Ground state of a quantum graph with two independent loops and two Dirichlet ends

The wires are AB, AD, BE, CD, BO of length 1; DF of length 2; AC, CE, EO of length 3. On each, the Hamiltonian is −d²/dx². At an end marked O, ψ = 0. At the vertices A to F, ψ is continuous and its outgoing slopes add up to zero. Bound the lowest level λ₁.

Bounds are rounded outwards (lower ones down, upper ones up), and the tabulated energies are rounded up. Gaps come from the printed bounds.

The total length is 16, and cutting DF would isolate a part from O, so rearrangement onto an interval with one free end gives λ₁ ≥ π²/1024 ≥ 0.00963.

The torsion function w solves −w″ = 1. Its vertex values, named after the vertices, obey Σ(own − neighbour's)/ℓ = Σℓ/2, summed over a vertex's wires, of lengths ℓ:

14A − 6B − 2C − 6D = 15
−2A + 6B − 2E = 3
−2A + 10C − 6D − 2E = 21
−2A − 2C + 5D − F = 4
−6B − 2C + 10E = 21
−D + F = 2

So (A, B, C, D, E, F) = (33, 20, 39, 39, 24, 43)/2.

wire | ℓ | w, with x from the first end | maximum | ∫w | ∫w²
AB | 1 | 33/2 − 6x − x²/2 | 33/2 at A | 40/3 | 181.300
AC | 3 | 33/2 + 5x/2 − x²/2 | 157/8 at x = 5/2 | 225/4 | 1057.275
AD | 1 | 33/2 + 7x/2 − x²/2 | 39/2 at D | 217/12 | 327.758
BE | 1 | 10 + 5x/2 − x²/2 | 12 at E | 133/12 | 123.175
CD | 1 | 39/2 + x/2 − x²/2 | 157/8 at x = 1/2 | 235/12 | 383.508
CE | 3 | 39/2 − x − x²/2 | 39/2 at C | 99/2 | 831.150
DF | 2 | 39/2 + 2x − x²/2 | 43/2 at F | 125/3 | 868.767
BO | 1 | 10 − 19x/2 − x²/2 | 10 at B | 61/12 | 34.175
EO | 3 | 12 − 5x/2 − x²/2 | 12 at E | 81/4 | 173.025

For a positive function, the least value of −w″/w is a lower bound (Barta), so λ₁ ≥ 1/max w ≥ 0.04651. As a trial state, w gives λ₁ ≤ ∫w/∫w² ≈ 234.83/3980.1, at most 0.05901.

A bound on λ₂ comes from the trace of the Green function. Between vertices it is the inverse R of the conductance matrix, and 150R has the lower triangle

A: 234
B: 114 119
C: 198 108 306
D: 216 111 252 309
E: 108 93 126 117 171
F: 216 111 252 309 117 609

Setting ψ = 0 at all vertices lowers no level, and reduces Σ1/λₙ by T = Σℓ(Rᵤᵤ + Rᵤᵥ + Rᵥᵥ)/3 = (467 + 2214 + 759 + 383 + 867 + 1809 + 2454 + 119 + 513)/450 = 213/10. It leaves the lowest levels π²/9 and π²/9. So 1/λ₁ ≤ T + 9/π², or λ₁ ≥ 0.04502, and 1/λ₂ ≤ T + 18/π² − 1/0.05901, or λ₂ ≥ 0.161.

The energy of w is 234.83/3980.1 ≈ 0.05900, and its variance is 16/3980.1 − 0.05900² ≈ 0.000539. Temple's bound is 0.05900 − 0.000539/(0.161 − 0.05900), so λ₁ ≥ 0.05371, above Barta's 0.04651. Each further step solves −v″ = w and replaces w by v. The table gives its energy and variance, and Temple's bound both with λ₂ ≥ 0.161 and with λ₂ ≥ 0.387, which an exact count of levels proves.

step | upper | variance | lower, with 0.161 | with 0.387 | smaller gap/upper | time so far
1 | 0.059002 | 0.000539 | 0.05371 | 0.05735 | 2.8% | <1 ms
2 | 0.05826125 | 4.7×10⁻⁶ | 0.058215 | 0.058246 | 0.026% | 2 ms
3 | 0.05824872 | 9.1×10⁻⁸ | 0.05824783 | 0.05824844 | 0.00048% | 3 ms
4 | 0.0582484586 | 1.95×10⁻⁹ | 0.0582484396 | 0.0582484526 | 1.0×10⁻⁵% | 4 ms